Extended Bose–Hubbard model on the Laves graph at filling 1

Each site of the infinite Laves graph (the cubic (10,3)-a net) holds any number of bosons, n = b†b. A site has 3 neighbours.
H = −Σ_⟨ij⟩ K_ij + (3/2) Σ_⟨ij⟩ n_i n_j + Σ u_i, with K_ij = b_i†b_j + h.c. and u = 3n(n − 1).
Bound e, the lowest energy per site at mean density ⟨n⟩ = 1.

Bounds and percentage ranges are rounded outwards (lower ends down, upper ends up). Gaps and other percentages come from the printed numbers.

Anderson's bound writes H as a sum of overlapping cluster Hamiltonians h, each at least its lowest level. A chemical potential handles the density: replacing u by v = u − 2.2n shifts e by −2.2. Each h conserves N = Σ n, so small N can be diagonalized (levels at or near the minimum are rounded down, to certified floors). For the tail of large N, h is bounded by a sum of one-site floors, since ±K_ij ≤ n_i + n_j, and n_i n_j ≥ 0.
A bond has h = −K₁₂ + (3/2)n₁n₂ + (1/3)(v₁ + v₂). On |1, 1⟩, |2, 0⟩ (symmetrized) it is [1/30, −2; −2, 8/15]. For N = 0…4 the lowest levels are 0, −1.7334, −1.732, 0.009, 3.492. For whole n the floor is n² − (41/15)n ≥ 2n − 82/15 on each end, so h ≥ 2N − 164/15, which is at least −0.9334 from N = 5 on. So e ≥ 2.2 + 3/2 × (−1.7334) ≥ −0.401.

For the star of bonds around a site, let h be 0.71u − 3.23n at the centre, plus the mean of 0.29u − 1.77n − 1.5K + 2.25n n_centre over its 3 neighbours. For N = 0…7 the lowest levels are 0, −3.489, −4.26, −4.499, −4.5012, −4.304, −3.926, −3.378, and none is below −2.658 from there to N = 16. For whole n the floor is 2.13n² − 6.86n ≥ 1.3n − 7.8 on the centre and 0.29n² − 1.38n ≥ 1.3n − 6.15 on each of 3 tips, so h ≥ 1.3N − 26.25, which is at least −4.15 from N = 17 on. The stars add up to H with u replaced by u − 5n, so e ≥ 5 − 4.5012 ≥ 0.498.

Trial states bound e from above. The best Gutzwiller product of one-site states that was found has probabilities P(0), P(1), … ≈ 0.197, 0.618, 0.174, 0.011, <0.001, … with |⟨b⟩| = 0.89. From its unrounded amplitudes, on-site energy 1.2548, neighbours' interaction 2.25 and hopping −2.3885 give e ≤ 1.117. Products of clusters of 2 sites, holding 1/3 of the bonds, give 1.018. Those of 4 sites, holding 1/2 of the bonds, give 0.965.

In the table, a cluster's bonds first have equal weights within a class, each with its share of its ends. Then each u, n, K_ij and n_i n_j gets its own weight. The chemical potential is optimized for every entry. Sectors up to the listed N are certified one by one, on symmetric states, which hold the lowest level by Perron–Frobenius. A double star is a bond and every bond that touches it. Gaps from the reweighted bounds to 0.965 are relative to T = 2.44, the size of the hopping energy in the cluster product.
clusters | sites | N ≤ | states in the largest sector | e ≥ (equal) | e ≥ (reweighted) | gap | seconds
bonds | 2 | 24 | 13 | −0.399 | −0.399 | 56% | 0.07
stars | 4 | 16 | 204 | 0.445 | 0.498 | 19% | 0.4
double stars | 6 | 31 | 54264 | 0.533 | 0.622 | 14% | 39

Once averaged over the lattice's symmetries, a state has the same ⟨n⟩, ⟨u⟩ and ⟨K⟩ throughout each class, and reweighting exploits that. The optimum of the equally weighted double stars has these uncertified averages:
part | averages | its best share of the class's u or K
α: 2 sites of degree 3 | ⟨n⟩ = 1.00, ⟨u⟩ = 1.42 | 0.83
β: 4 sites of degree 1 | ⟨n⟩ = 1.00, ⟨u⟩ = 1.07 | 0.17
1 bond α–α | ⟨K⟩ = 1.53 | 0.60
4 bonds α–β | ⟨K⟩ = 1.79 | 0.40
After reweighting, ⟨u⟩ = 1.29 on sites and ⟨K⟩ = 1.73 on bonds. Leaving the weights of n, of u or of the bonds unoptimized gives 0.621, 0.559 or 0.559. With all weights free, also making equivalent sites agree on every P(n) up to n = 4 adds nothing visible. At the reweighted optimum (0.622) the 6-site cluster has N = 6, and P(n) ≈ 0.204, 0.603, 0.183, 0.010, <0.001, … on a site of degree 3, against 0.202, 0.607, 0.179, 0.012, <0.001, … in the cluster product. Thus 0.622 ≤ e ≤ 0.965, and the Gutzwiller bound is too high by 6.2% to 21% of T.

With the hopping scaled by s, using reweighted stars:
s | e ≥ | Gutzwiller e ≤ | its largest |⟨b⟩|
1/4 | 2.135 | 2.250 | 0
1/2 | 1.733 | 2.126 | 0.67
3/4 | 1.151 | 1.681 | 0.83
5/4 | −0.187 | 0.498 | 0.92
3/2 | −0.890 | −0.153 | 0.94
2 | −2.326 | −1.511 | 0.96
As e is concave in s, the true hopping energy at s = 1 is at least (−2.326 − 0.965)/1 = −3.291 and at most (0.965 − 2.135)/0.75 = −1.56.